11 repelling beads joined by 10 springs into a tree

Classical beads a to k move in three dimensions. Each of the springs ab, bc, cd, de, dh, di, dj, dk, ef, eg has the energy r²/2, and each of the 55 pairs of beads adds −ln r, r being their distance. Springs can cross. Enclose the lowest energy E₀.

Bounds are rounded outwards (lower ones down, upper ones up), the best c down, and energies in other dimensions up. Unless stated otherwise, gaps come from the printed bounds.

For any w > 0, −ln r ≥ m(w) − wr²/2 with m = (1 + ln w)/2, and equality at w = 1/r². Giving each pair a weight w leaves Σ m(w) plus a quadratic form in the positions, with the matrix Ω = L − L(w), where L is the springs' graph Laplacian and L(w) that of the weights. So Ω ⪰ 0 proves E₀ ≥ Σ m(w).

Equal weights. The degrees are 1, 2, 2, 6, 3, 1, 1, 1, 1, 1, 1, and det(λ − L) = λ(λ − 1)⁴(λ⁶ − 16λ⁵ + 90λ⁴ − 222λ³ + 236λ² − 92λ + 11). Its lowest nonzero root, 0.2213, must cover the eigenvalue 11w of L(w), so w = 0.02011 (rounded down) and E₀ ≥ −79.93.

Paths. There are 10, 20, 16, 7, 2 pairs at graph distances D = 1, 2, 3, 4, 5. Try w = c/D². By Cauchy–Schwarz a pair's r² is at most D times the sum of r² along a shortest path, so it loads each spring there by c/D, shared equally among such paths. The loads, divided by c, are
de: 1 + 7/2 + 11/3 + 3/4 + 2/5 = 9.3167
cd: 1 + 6/2 + 8/3 + 7/4 + 2/5 = 8.8167
bc: 1 + 2/2 + 6/3 + 7/4 + 2/5 = 6.15
dh di dj dk: 1 + 5/2 + 3/3 + 1/4 = 4.75
ef eg: 1 + 2/2 + 5/3 + 1/4 + 1/5 = 4.1167
ab: 1 + 1/2 + 1/3 + 5/4 + 2/5 = 3.4833
Loads up to 1 keep Ω ⪰ 0, so c ≈ 0.1073. The unrounded c gives m ≈ −0.6159, −1.3090, −1.7145, −2.0022, −2.2253 and E₀ ≥ −78.24. Testing Ω directly allows c = 0.1686, for −65.82.

Free weights. E is convex in the Gram matrix of the beads, so its minimum in 10 dimensions is easy to find, and its unrounded distances give the best w, here rounded down.
pairs | D | r | w | m | r in 3D
ab | 1 | 1.691 | 0.349 | −0.0263 | 1.69
bc | 1 | 2.546 | 0.154 | −0.4354 | 2.55
cd | 1 | 3.472 | 0.0829 | −0.7451 | 3.49
de | 1 | 3.680 | 0.0738 | −0.8032 | 3.70
dh di dj dk | 1 | 1.818 | 0.302 | −0.0987 | 1.80
ef eg | 1 | 1.849 | 0.292 | −0.1155 | 1.85
ac | 2 | 4.237 | 0.0557 | −0.9439 | 4.24
bd | 2 | 6.018 | 0.0276 | −1.2950 | 6.04
ce | 2 | 7.041 | 0.0201 | −1.4535 | 7.19
ch ci cj ck | 2 | 3.931 | 0.0647 | −0.8690 | 3.87
df dg | 2 | 5.341 | 0.035 | −1.1762 | 5.37
eh ei ej ek | 2 | 4.210 | 0.0564 | −0.9376 | 4.17
fg | 2 | 1.953 | 0.262 | −0.1697 | 1.93
hi hj hk ij ik jk | 2 | 2.903 | 0.118 | −0.5685 | 2.53–3.59
ad | 3 | 7.709 | 0.0168 | −1.5432 | 7.73
be | 3 | 9.560 | 0.0109 | −1.7595 | 9.74
bh bi bj bk | 3 | 6.298 | 0.0252 | −1.3405 | 6.24
cf cg | 3 | 8.649 | 0.0133 | −1.6600 | 8.82
fh fi fj fk gh gi gj gk | 3 | 5.751 | 0.0302 | −1.2500 | 5.50–5.92
ae | 4 | 11.240 | 0.00791 | −1.9198 | 11.43
ah ai aj ak | 4 | 7.930 | 0.0159 | −1.5707 | 7.88
bf bg | 4 | 11.144 | 0.00805 | −1.9110 | 11.36
af ag | 5 | 12.812 | 0.00609 | −2.0506 | 13.04
Ω has the diagonal 0.495, 1.342, 1.402, 4.521, 2.078, 0.263, 0.263, 0.121, 0.121, 0.121, 0.121, and exact elimination finds only the positive pivots 0.495, 0.485, 0.165, 0.235, 0.219, 0.0006, 0.0005, 0.003, 0.002, 0.002. So E₀ ≥ −57.60. Weights of 14 digits (0.01 s) give −57.56, and with the best of 150 descents in 3D,
−57.56 ≤ E₀ ≤ −57.36.

Relative to the spring energy, which the virial theorem fixes at 27.5, the gap is 82% with equal weights, 76% with paths, 31% with the best c and 0.73% with free weights. The relaxed optimum spans 6 dimensions (numerically), with Σx² = 170, 4.23, 4.21, 4.21, 4.21, 1.91 along its principal axes. The trial has Σx² = 177, 8.29, 6.49. Of the gap, from unrounded values, under 0.1% is the quadratic form Ω, and the tangents lose over 99.9%, led by the rows of hi (90.7%) and fh (6.2%). The best energies found in 1D (−39.44) and in 2D (−56.44) obey the same bound.